Weighted Anderson clusters for a spin-½ Heisenberg strip with four sites, one square and four heptagons per cell

Each cell n ∈ ℤ has spins aₙ, bₙ, cₙ and dₙ of length ½ (ħ = 1), and

H = Σₙ [aₙ·cₙ + aₙ·dₙ + dₙ·cₙ₊₁ + bₙ·aₙ₊₁ + cₙ·bₙ₊₁ − 0.5 dₙ·dₙ₊₁].

Bound the ground-state energy per cell, e, by sharing each coupling among its copies in a finite cluster, equally and then optimally.

Gaps come from the printed, rounded bounds.

If the translates of K add up to H, then e is at least K's lowest level. All bounds are verified and rounded outwards. On the consecutive sites c₁, d₁, a₂, b₂, c₂, d₂, a₃ (written c₁…a₃), equal shares give

K = a₂·c₂ + a₂·d₂ + d₁·c₂ + b₂·a₃ + c₁·b₂ − (1/2) d₁·d₂.

The sectors of K begin at −(13 + 2√13)/8 ≈ −2.5264 for total spin ½ (14 multiplets), −2.026 for 3/2 (14), −0.526 for 5/2 (6) and 1.125 for 7/2 (1). So e ≥ −2.527.

On a₁…d₂, equal shares give

K = (1/2) (a₁·c₁ + a₂·c₂ + a₁·d₁ + a₂·d₂) + d₁·c₂ + b₁·a₂ + c₁·b₂ − (1/2) d₁·d₂.

The sectors of K begin at −2.4972 for total spin 0 (14 multiplets), −2.448 for 1 (28), −1.522 for 2 (20), −0.316 for 3 (7) and 1.125 for 4 (1). So e ≥ −2.498.

The lowest multiplet has ⟨a₁·c₁⟩ = −0.22 and ⟨a₂·c₂⟩ = −0.03; ⟨a₁·d₁⟩ = −0.28 and ⟨a₂·d₂⟩ = −0.13. To first order, moving part of a positive coupling to a copy with a higher mean raises the level. Optimizing and rounding gives

K = 0.2 a₁·c₁ + 0.8 a₂·c₂ + 0.3 a₁·d₁ + 0.7 a₂·d₂ + d₁·c₂ + b₁·a₂ + c₁·b₂ − 0.5 d₁·d₂.

The sectors of K begin at −2.4614 for total spin 0, −2.453 for 1, −1.682 for 2, −0.622 for 3 and 1.125 for 4. So e ≥ −2.462.

Matrix-product states of bond dimension χ give e ≤ −1.403 (χ = 2), −1.629 (χ = 4), −1.824 (χ = 8), −1.849 (χ = 16), −1.866 (χ = 32) and −1.870 (χ = 48). For 12 of the 27 clusters tried, picked by their results, the table has the lower bound with equal shares, that level's total spin, and the bound with optimized shares. A gap is the distance to −1.870 as a fraction of |e| ≈ 1.870.

cluster | spins | states | equal shares | total spin | gap | optimized | gap | time
c₁…a₃ | 7 | 128 | −2.527 | ½ | 35% | −2.527 | 35% | 0.01 s
b₁…a₃ | 8 | 256 | −2.405 | degenerate | 29% | −2.404 | 29% | 0.04 s
a₁…a₃ | 9 | 512 | −2.322 | ½ | 24% | −2.236 | 20% | 0.06 s
b₁…b₃ | 9 | 512 | −2.177 | ½ | 16% | −2.089 | 12% | 0.03 s
c₁…c₃ | 9 | 512 | −2.322 | ½ | 24% | −2.236 | 20% | 0.05 s
d₁…d₃ | 9 | 512 | −2.215 | 3/2 | 18% | −2.113 | 13% | 0.08 s
a₁…b₃ | 10 | 1024 | −2.216 | 1 | 19% | −2.086 | 12% | 0.2 s
c₁…d₃ | 10 | 1024 | −2.113 | 1 | 13% | −2.097 | 12% | 0.2 s
b₁…d₃ | 11 | 2048 | −2.186 | ½ | 17% | −2.071 | 11% | 0.1 s
a₁…d₃ | 12 | 4096 | −2.245 | 0 | 20% | −2.070 | 11% | 0.5 s
d₁…d₄ | 13 | 8192 | −2.156 | ½ | 15% | −2.000 | 7.0% | 0.7 s
a₁…b₄ | 14 | 16384 | −2.114 | 1 | 13% | −1.993 | 6.6% | 2 s

So −1.993 ≤ e ≤ −1.870. The lower bound comes from the row a₁…b₄, whose shares are listed below. On b₁…d₃ optimizing gains 0.115. With the rest kept equal, reweighting aₙ·cₙ, aₙ·dₙ, dₙ·cₙ₊₁, bₙ·aₙ₊₁ and cₙ·bₙ₊₁ alone recovers 99.6% of the unrounded gain; dₙ·dₙ₊₁ alone, 9% (separate gains need not add up).

On a₁…b₄, the rounded shares below, listed from left to right, prove e ≥ −1.993. At the optimum, some state of the lowest level gives all copies of a term one mean. The means are uncertified.

term | copies' means at equal shares | new shares | common mean at the optimum | trial state
aₙ·cₙ | −0.50, −0.18, −0.08 | 0.03, 0.59, 0.38 | −0.206 | −0.217
aₙ·dₙ | −0.31, −0.25, −0.53 | 0.11, 0.74, 0.15 | −0.414 | −0.413
dₙ·cₙ₊₁ | −0.58, −0.50 | 0.42, 0.58 | −0.424 | −0.413
bₙ·aₙ₊₁ | −0.61, −0.40, −0.68 | 0.5, 0.27, 0.23 | −0.487 | −0.416
cₙ·bₙ₊₁ | −0.42, −0.23, −0.45 | 0.14, 0.52, 0.34 | −0.456 | −0.416
dₙ·dₙ₊₁ | 0.03, 0.06 | −0.32, −0.18 | 0.014 | −0.009

Periodic rings have the uncertified energies per cell −2.0598 for 3 cells (below [−1.993, −1.870]) and −1.8735 for 4 (inside).

With coupling J on dₙ·dₙ₊₁, the cluster a₁…d₂ has these rounded best shares. The upper bounds use χ ≤ 16.

J | equal-share bound | shares of aₙ·cₙ | aₙ·dₙ | e ≥ | e ≤
−0.25 | −2.452 | 0.4, 0.6 | 0.5, 0.5 | −2.438 | −1.857
−0.75 | −2.548 | 0.25, 0.75 | 0.25, 0.75 | −2.499 | −1.849
−1 | −2.602 | 0.25, 0.75 | 0.25, 0.75 | −2.539 | −1.858
−1.5 | −2.716 | 0.2, 0.8 | 0.1, 0.9 | −2.625 | −1.911